Two atoms in a one-dimensional trap with a point barrier

Atoms A and B of masses 1 and 1 move on a continuous line, each in a harmonic trap with ħ = ω = 1, at whose centre sits a fixed point barrier C. Pairs repel by gδ(x − x′), with g(AB) = 1, g(AC) = 0.5 and g(BC) = 10. E is the second level of even parity.

Bounds are rounded outwards (lower ones down, upper ones up); a tiny safety margin can shift even round values. Gaps come from the printed numbers.

In mass-scaled coordinates this is a plane oscillator, where a pair of reduced mass μ makes a δ line of strength γ = g√μ: 1√(1/2) = 0.70711 for AB, 0.5√1 = 0.50000 for AC and 10√1 = 10.000 for BC. Each ordering fills a wedge of angle φ, with cos²φ = (1/2) × 1/1² = 1/2 (45.00°) for BAC, cos²φ = (1/2) × 1/1² = 1/2 (45.00°) for ABC and φ = 90° for ACB. Free levels are 1, 3, 3, 3, 5, 5, 5, 5, …, and hard cores on all three pairs give 1 + 180°/45.00° in BAC, so 3 ≤ E ≤ 5.

In the free states with (2, 0), (1, 1) and (0, 2) quanta along and across AB, √π V = 0.70711 × [[1, 0, 0], [0, 0, 0], [0, 0, 1/2]] + 0.50000 × [[3/8, 0.1768, 3/8], [0.1768, 3/4, 0.1768], [3/8, 0.1768, 3/8]] + 10.000 × [[3/8, −0.1768, 3/8], [−0.1768, 3/4, −0.1768], [3/8, −0.1768, 3/8]] ≈ [[4.645, −1.680, 3.938], [−1.680, 7.875, −1.680], [3.938, −1.680, 4.291]], with eigenvalues 0.526, 5.752 and 10.533, so first order estimates 3 + 0.526/√π = 3.297.

Weinstein weakens each line by letting it act on only n Hermite modes. With G their free resolvent, each negative eigenvalue of 1/γ + G(ε) is a level lifted above ε. Take ε = 3.05 and the mode exp(−x²/2), which leaves 2.55 for the motion across. On one line G = Γ(−1.025)/2Γ(−0.525) = −5.5767. Between lines √π G = Σⱼ C(2j, j) 4⁻ʲ cos²ʲφ/(2j + 1 − ε):
AB and AC: −1/2.05 − (1/4)/0.05 + (3/32)/1.95 + (5/128)/3.95 + (35/2048)/5.95 + …, so the whole series gives G = −3.0610
AB and BC: −1/2.05 − (1/4)/0.05 + (3/32)/1.95 + (5/128)/3.95 + (35/2048)/5.95 + …, so G = −3.0610
AC and BC: −1/2.05, so G = −0.2752.
On AB, AC and BC, 1/γ + G = [[1.4142 − 5.5767, −3.0610, −3.0610], [−3.0610, 2.0000 − 5.5767, −0.2752], [−3.0610, −0.2752, 0.1000 − 5.5767]], with eigenvalues −8.93, −4.25 and −0.041. Of four free levels under 3.05, one can stay, so E ≥ 3.05. At 3.1, [[−1.331, −1.643, −1.643], [−1.643, −0.745, −0.269], [−1.643, −0.269, −2.645]] lifts two of four, too few.

Rayleigh–Ritz with polynomials in each wedge's polar coordinates gives upper bounds. Gaps are relative to the shift from 3, about 0.270.
n | trial functions | lower | upper | gap | time
1 | 7 | 3.05 | 3.92 | 322% | 0.13 s
2 | 19 | 3.269 | 3.286 | 6.3% | 0.14 s
4 | 61 | 3.26994 | 3.27008 | 0.052% | 0.16 s
8 | 127 | 3.270013 | 3.270045 | 0.012% | 0.25 s
16 | 271 | 3.270034 | 3.270045 | 0.0041% | 0.51 s
32 | 433 | 3.2700409 | 3.2700445 | 0.0013% | 1.4 s
So 3.2700409 ≤ E ≤ 3.2700445. Eight modes give 3.000 without AB (whose trial ⟨V⟩ is 0.228), 3.244 without AC (whose trial ⟨V⟩ is 0.024) and 3.176 without BC (whose trial ⟨V⟩ is 0.002).

The same methods enclose the other low levels of this symmetry.
level | free | bounds (lower at n = 8) | all cores hard
lowest | 1 | [2.28065, 2.28153] | 1 + 180°/90.00° ≈ 3.000 in ACB
third | 3 | [4.114558, 4.114589] | 1 + 180°/45.00° ≈ 5.000 in ABC
fourth | 3 | [4.2078, 4.2101] | 3 + 180°/90.00° ≈ 5.000 in ACB
fifth | 5 | [5.000000, 5.000001] | 1 + 360°/90.00° ≈ 5.000 in ACB
sixth | 5 | [5.240399, 5.240465] | 3 + 180°/45.00° ≈ 7.000 in BAC

Scaling all couplings:
g(AB), g(AC), g(BC) | lower at n = 16 | upper
0.1, 0.05, 1 | 3.0292722 | 3.0292723
0.5, 0.25, 5 | 3.1401604 | 3.1401624
2, 1, 20 | 3.509641 | 3.509677
10, 5, 100 | 4.418676 | 4.418695